Three spin-½ fermions in a triple well, in one dimension

Three spin-½ fermions (ħ = m = 1) move in the continuum on the whole line, in the potential v(x) = −4.5 exp(−(x + 3)²) − 4 exp(−x²) − 4 exp(−(x − 3)²). They have the softened dipolar repulsion w(r) = 0.5/(r² + 0.5625)^(3/2). E is the lowest doublet, and E′ the lowest quartet.

Bounds, including those on v and orbital energies, are rounded outwards (lower ones down, upper ones up). Gaps come from the printed numbers.

Cutting the line at ±7 with Neumann conditions can only lower E, and v ≥ −0.001 outside. With one, two or three particles out there, their repulsion dropped and the rest bounded as below, the energy is at least −6.007 − 0.001 = −6.008, −3.199 − 2 × 0.001 = −3.201 or −3 × 0.001 = −0.003. So a lower bound for |x| < 7 holds on the whole line, up to −6.008.

Inside the cuts, orbitals 1 to 4 have energies of at least −3.199, −2.819, −2.759, −1.184. Dropping w gives E ≥ −2 × 3.199 − 2.819 = −9.217.

A preliminary trial state gives E ≤ −8.73. Bazley's inequality w ≥ P[P(w + c)⁻¹P]⁻¹P − c holds for any projection P and shift c > 0. If P keeps the orbital products with energy under the cutoff −8.73 + 3c, all others stay at or above −8.73, and a finite matrix gives the bound. Projected singly, the pairs in the orbitals (1,1,2), even or odd under exchange, would trade means for harmonic means:
pair | number | ⟨w⟩ | 1/⟨1/(w + 0.5)⟩ − 0.5
(1,1) even | 1 | 0.708 | 0.585
(1,2) odd | 1.5 | 0.019 − 0.004 ≈ 0.015 | 0.014
(1,2) even | 0.5 | 0.019 + 0.004 ≈ 0.023 | 0.017
First order is about −9.217 + 0.708 + 1.5 × 0.015 + 0.5 × 0.023 ≈ −8.475. The cutoff −7.23 keeps ten doublets and gives −8.740. The best trial state's main configurations in the first eight orbitals have these uncertified weights.
orbitals | energy | in that matrix's lowest state | in the best trial state
(1,2,3) | −3.199 − 2.819 − 2.759 = −8.777 | 0.4230 | 0.3805
(1,2,2) | −3.199 − 2 × 2.819 = −8.837 | 0.2850 | 0.3330
(1,3,3) | −3.199 − 2 × 2.759 = −8.717 | 0.1824 | 0.2226
(1,1,2) | −2 × 3.199 − 2.819 = −9.217 | 0.0619 | 0.0326
(1,1,3) | −2 × 3.199 − 2.759 = −9.157 | 0.0453 | 0.0282
(2,2,3) | −2 × 2.819 − 2.759 = −8.397 | 0.0015 | 0.0016
(2,3,3) | −2.819 − 2 × 2.759 = −8.337 | 0.0009 | 0.0010
all others | – | under 0.0005 | 0.0005

Rayleigh–Ritz with walls at ±7 gives upper bounds, and gaps are relative to w's effect, 0.484.
c | cutoff | Neumann states | lower | upper | gap | time
0.5 | −7.23 | 10 | −8.7392 | −8.7317 | 1.5% | 30 ms
1 | −5.73 | 46 | −8.7356 | −8.7326 | 0.62% | 40 ms
2 | −2.73 | 222 | −8.73372 | −8.73326 | 0.095% | 60 ms
3 | 0.27 | 601 | −8.73350 | −8.73333 | 0.035% | 0.20 s
So −8.73350 ≤ E ≤ −8.73333. Removing particles in turn (the least spin is lowest, by Lieb–Mattis) leaves two particles in [−6.00628, −6.00626], costing 2.72705 to 2.72724, then one particle in [−3.19844, −3.19843], costing 2.80782 to 2.80785.

The same method encloses the other state.
state | bound without w (inside the cuts) | main orbitals and weight | lower | upper | minus E
lowest quartet | −8.777 | (1,2,3), over 99% | −8.7227166 | −8.7227117 | [0.0106134, 0.0107883]

Other repulsions give:
w | E | E′ − E
0.05/(r² + 0.5625)^(3/2) | [−9.14116, −9.14106] | [0.37124, 0.37135]
0.125/(r² + 0.5625)^(3/2) | [−9.03247, −9.03194] | [0.27004, 0.27059]
0.25/(r² + 0.5625)^(3/2) | [−8.8604, −8.8587] | [0.10994, 0.11166]
0.75/(r² + 0.5625)^(3/2) | [−8.70282, −8.70274] | [0.00572, 0.00587]